Ground-state positivity for a compass model in a field on a triangle with a tail

Each site has a spin ½ with Pauli matrices X, Y, Z, and a string is a product of these. Without a trial state, bound ⟨O⟩ from below in every ground state, for
  H = Z₁Z₂ − 3Y₁Y₃ − 3X₂X₃ + Z₃Z₄ − Y₁ − Y₂ − Y₃ − Y₄
    O = Y₄

Lower bounds are rounded down. Percentages come from the rounded numbers as printed.

No operator A can lower a ground state's energy E₀, so ⟨A†[H, A]⟩ = ⟨A†(H − E₀)A⟩ ≥ 0. Write Re for the Hermitian part. Squares have nonnegative means in any state. Take
  A₁ = 4Z₄ + 3iX₄
    [H, A₁] = −6Z₃Y₄ − 8iX₄ − 6Z₄
    Re(A₁†[H, A₁]) = −48 − 18Z₃Z₄ + 50Y₄
  A₂ = 3 − 2Y₄ + 2Z₃Z₄
    A₂² = 17 − 12Y₄ + 12Z₃Z₄
Let W = 2Re(A₁†[H, A₁]) + 3A₂², and compare it with O term by term:
operator | coefficient in W | in 64·O
Y₄ | 2·50 + 3·(−12) = 64 | 64
Z₃Z₄ | 2·(−18) + 3·12 = 0 | 0
1 | 2·(−48) + 3·17 = −45 | 0
So 64·O = W + 45. As ⟨W⟩ ≥ 0, ⟨O⟩ ≥ 45/64 ≥ 0.7031.

Numerically (uncertified) the mean is 0.983, of which the bound proves 72%.